The order of the levels of a one-electron model of Cl

In the continuum in three dimensions, H = −½∇² + V(r) in atomic units, with V(r) = −(1 + 16/(1 + 2.3(e^(1.4r) − 1)))/r. The parameters are round model values. A level's label starts with its number of radial nodes plus ℓ + 1. In what order do the bound levels come, as 17 spin-½ particles fill them, and how short a proof does each step have?

Bounds are rounded outwards (lower ones down, upper ones up), and each staircase's heights away from the curve that it bounds, sometimes with an extra margin. Gaps between levels come from the printed numbers.

At a fixed energy ε, w = √r times the radial function obeys w″ = Qw in the variable ln r, with Q = (ℓ + ½)² + 2r²(V − ε). By Sturm's theorem its zeros count the sector's levels below ε, and raising Q can only remove zeros. So a staircase above Q can prove that one level is below ε, and a staircase below Q that the next is above. The table lists consecutive levels from a validated integration, with the running number of states. It then gives the gap to the next level, between the middles of their intervals and relative to the lower one's binding energy, a separating ε, and the fewest steps found for the two staircases, with at most 60 each and round radii.

level | E between | states | gap | ε | steps
1s | −102.1 and −102.0 | 2 | 91% | −37 | 5 + 4
2s | −9.239 and −9.238 | 4 | 22% | −7.8 | 44 + 40
2p | −7.194 and −7.193 | 10 | 90% | −3 | 6 + 7
3s | −0.6921 and −0.6920 | 12 | 55% | −0.42 | 24 + 27
3p | −0.3100 and −0.3099 | 18 | 60% | −0.18 | 15 + 15
4s | −0.1240 and −0.1239 | 20 | 34% | −0.1 | 22 + 11
4p | −0.08152 and −0.08151 | 26 | 30% | −0.064 | 13 + 5
3d | −0.05720 and −0.05719 | 36 | 4.4% | – | none found
5s | −0.05467 and −0.05466 | 38 | – | – | –
In this model the 17 particles leave one place free in 3p.

Two of these pairs of staircases are written out below. On a step of height ±k², let a be k times its length in ln r. Then y = w′/w becomes k(y + k tanh a)/(k + y tanh a) for +k², and k(y − k tan a)/(k + y tan a) for −k². A finite first step starts w at y = k, and the last step adds a zero if it's entered with y < −k. A wall is an infinitely high step, which starts w at zero or ends the count. Each row gives the radius where a step ends, its height (proved in interval arithmetic), a, the new y and the zeros so far. The proof itself uses unrounded a and y.

For 3p < −0.18, Q = 2.25 − 2r + 0.36r² − 320r/(23e^(1.4r) − 13), and a staircase above Q must give at least two zeros:
r | height | a | y | zeros
0.052 | 2.26 | – | 1.503 | 0
0.089 | 0.73 | 0.4591 | 1.065 | 0
0.125 | −0.1 | 0.1074 | 0.7564 | 0
0.165 | −0.77 | 0.2436 | 0.4433 | 0
0.205 | −1.37 | 0.2541 | 0.1269 | 0
0.26 | −1.86 | 0.3241 | −0.3213 | 0
0.35 | −2.38 | 0.4586 | −1.207 | 0
1.3 | −2.96 | 2.258 | 0.4803 | 1
1.65 | −2.48 | 0.3755 | −0.1253 | 1
2.1 | −1.95 | 0.3368 | −0.6341 | 1
2.75 | −1.35 | 0.3133 | −1.228 | 1
3.7 | −0.51 | 0.2119 | −2.192 | 1
5.1 | 1.36 | 0.3742 | −5.415 | 1
9 | 13.41 | 2.080 | 4.306 | 2
∞ | wall | – | – | 2

For 4s > −0.18, Q = 0.25 − 2r + 0.36r² − 320r/(23e^(1.4r) − 13), and a staircase below Q must give at most three zeros:
r | height | a | y | zeros
0.0035 | 0.13 | – | 0.3606 | 0
0.0087 | −0.04 | 0.1821 | 0.2430 | 0
0.015 | −0.24 | 0.2669 | 0.09608 | 0
0.0225 | −0.47 | 0.2780 | −0.09573 | 0
0.033 | −0.77 | 0.3361 | −0.4182 | 0
0.046 | −1.12 | 0.3515 | −0.9429 | 0
0.07 | −1.7 | 0.5474 | −3.108 | 0
0.2 | −3.81 | 2.049 | 0.1613 | 1
0.285 | −4.58 | 0.7580 | −1.740 | 1
2.15 | −5.62 | 4.790 | 2.751 | 3
3.1 | −3.91 | 0.7236 | 0.4503 | 3
4.3 | −3.06 | 0.5724 | −0.5805 | 3
5.8 | −1.84 | 0.4059 | −1.426 | 3
7.9 | 0.73 | 0.2640 | −2.117 | 3
∞ | 6.91 | – | k ≈ 2.629 | 3

For 4p < −0.064, Q = 2.25 − 2r + 0.128r² − 320r/(23e^(1.4r) − 13), and a staircase above Q must give at least three zeros:
r | height | a | y | zeros
0.065 | 2.26 | – | 1.503 | 0
0.11 | 0.42 | 0.3409 | 0.9742 | 0
0.155 | −0.51 | 0.2449 | 0.5934 | 0
0.205 | −1.24 | 0.3113 | 0.2006 | 0
0.26 | −1.87 | 0.3250 | −0.2479 | 0
0.35 | −2.4 | 0.4605 | −1.104 | 0
5.6 | −2.97 | 4.778 | 2.336 | 2
10 | −4.94 | 1.289 | −1.153 | 2
12 | −3.31 | 0.3317 | −2.276 | 2
14 | −0.66 | 0.1252 | −3.674 | 2
17 | 5.25 | 0.4449 | −8.224 | 2
25 | 32.26 | 2.190 | 6.514 | 3
∞ | wall | – | – | 3

For 3d > −0.064, Q = 6.25 − 2r + 0.128r² − 320r/(23e^(1.4r) − 13), and a staircase below Q must give no zeros:
r | height | a | y | zeros
3.7 | 0.26 | – | 0.5099 | 0
5.1 | −0.68 | 0.2646 | 0.2453 | 0
12 | −1.57 | 1.072 | −1.512 | 0
16.5 | 0.68 | 0.2626 | −2.457 | 0
∞ | 8.09 | – | k ≈ 2.844 | 0